Lower bounds from smaller clusters, for charges (+4, +3, −3, −3) of masses (10, 1.5, 1, 1) in a plane

Four point charges move in a continuous plane, with H = Σ pᵢ²/2mᵢ + Σᵢ<ⱼ qᵢqⱼ/rᵢⱼ and ħ = 1. Particles 1 to 4 have charges +4, +3, −3, −3 and masses 10, 1.5, 1, 1. E is the bottom of the spectrum, at zero total momentum, with identical particles symmetric in space. Labels such as 13 name groups of particles. Bound E by splitting H.

Bounds are rounded outwards (lower ones down, upper ones up). Gaps, and percentages of them, come from the printed numbers.

If H is split into pieces, E is at least the sum of their ground energies. An attraction −g/r with kinetic energy νk²/2, where the momentum k is conjugate to the separation, has the ground energy −2g²/ν. An isolated pair has ν = 1/mᵢ + 1/mⱼ:
attracting pairs | g | ν | energy alone
13, 14 | 12 | 1.1 | −261.8
23, 24 | 9 | 5/3 | −97.2

Drop the repulsions (12, 34) and divide each particle's kinetic energy equally among its attractions. Rounded down, the pairs get ν₁₃ = ν₁₄ = 0.55; ν₂₃ = ν₂₄ = 5/6, so E ≥ −2[2 × 144/0.55 + 2 × 81/(5/6)] ≥ −1436.1. Better, particle 1 gives 0.5 to 13 and 0.5 to 14; 2 gives 0.5 to 23 and 0.5 to 24; 3 gives 0.74 to 13 and 0.26 to 23; 4 gives 0.74 to 14 and 0.26 to 24. Then ν₁₃ = ν₁₄ = 0.79; ν₂₃ = ν₂₄ = 0.5933, and E ≥ −2[2 × 144/0.79 + 2 × 81/0.5933] ≥ −1275.3.

At zero total momentum p₁ can be eliminated, and any combination Σcₙpₙ with cⱼ − cᵢ = 1 (and c₁ = 0) is conjugate to the separation of i and j. A semidefinite program picks
k₁₃ = 0.268p₂ + p₃ + 0.094p₄, ν₁₃ = 0.923
k₁₄ = 0.268p₂ + 0.094p₃ + p₄, ν₁₄ = 0.923
k₂₃ = −0.586p₂ + 0.414p₃ − 0.098p₄, ν₂₃ = 0.921
k₂₄ = −0.586p₂ − 0.098p₃ + 0.414p₄, ν₂₄ = 0.921
To three decimals, Σνk² is 0.765p₂² + 1.098p₃² + 1.098p₄² + 0.2p₂·p₃ + 0.2p₂·p₄ + 0.198p₃·p₄, and twice the kinetic energy is 0.767p₂² + 1.1p₃² + 1.1p₄² + 0.2p₂·p₃ + 0.2p₂·p₄ + 0.2p₃·p₄. Unrounded, the latter minus the former is positive semidefinite. So E ≥ −2[2 × 144/0.923 + 2 × 81/0.921] ≥ −975.9.

A triple can also keep part of a repulsion. Each takes a positive part of the kinetic form, which fixes its three ν (rounded here, with their shares of the isolated values; the rest of each is spent in triples that lack that pair). Its energy is at least inf (hφ)/φ for its Hamiltonian h and any φ > 0 (Barta). Here log φ is a polynomial of 255 terms in compactified distances, and Bernstein expansions verify the infimum. With optimized shares:
134: potential −7.56/r₁₃ − 7.56/r₁₄ + 9/r₃₄, with ν₁₃ = 0.5968 (54%), ν₁₄ = 0.5968 (54%), ν₃₄ = 0.6939 (35%). Its pair 13 alone would have −191.5, and the triple is above −197.45.
123 (and likewise 124): potential −4.44/r₁₃ − 9/r₂₃ + 6/r₁₂, with ν₁₃ = 0.4860 (44%), ν₂₃ = 1.2942 (78%), ν₁₂ = 0.2803 (37%). Its pair 23 alone would have −125.2, and the triple is above −133.80.
No attraction goes to 234. So E ≥ −197.45 − 2 × 133.80 ≥ −465.1.

From above, 200 correlated Gaussians give E ≤ −410.0, in ball arithmetic. Relative to that energy:
pieces | E ≥ | gap | seconds
pairs, equal shares | −1436.1 | 250% | –
pairs, tuned shares | −1275.3 | 211% | –
pairs, mixed momenta | −975.9 | 138% | 0.04
triples | −465.1 | 13% | 130
Thus −465.1 ≤ E ≤ −410.0, from the row for triples. Triples close 90% of the gap that pairs leave.

The rest is uncertified. The triples' own trial energies add up to −457.8, so up to about 13% of their gap comes from bounding them, and the rest from the splitting. With the repulsions dropped, the best triples would give about −928. In the Gaussian state the repulsion is 152 (12) and 149 (34), or 53% of the pairs' gap of 565.9. Each triple's mean in that state exceeds its bound. The last column is the loss, relative to |E|, of the best splitting without that triple and its copies.
triple | mean | excess, over all copies | loss without it
134 | −174.57 | 22.88 | 26%
123 (×2) | −117.76 | 32.08 | 62%

The relaxations' optimal ⟨1/r⟩, beside the Gaussian state's:
pairs | coupling | pairs' optimum | triples' optimum | Gaussians
12 | +12 | dropped | 13 | 12.7
13, 14 | −12 | 52.0 | 33 | 33.8
23, 24 | −9 | 39.1 | 22 | 17.3
34 | +9 | dropped | 11 | 16.6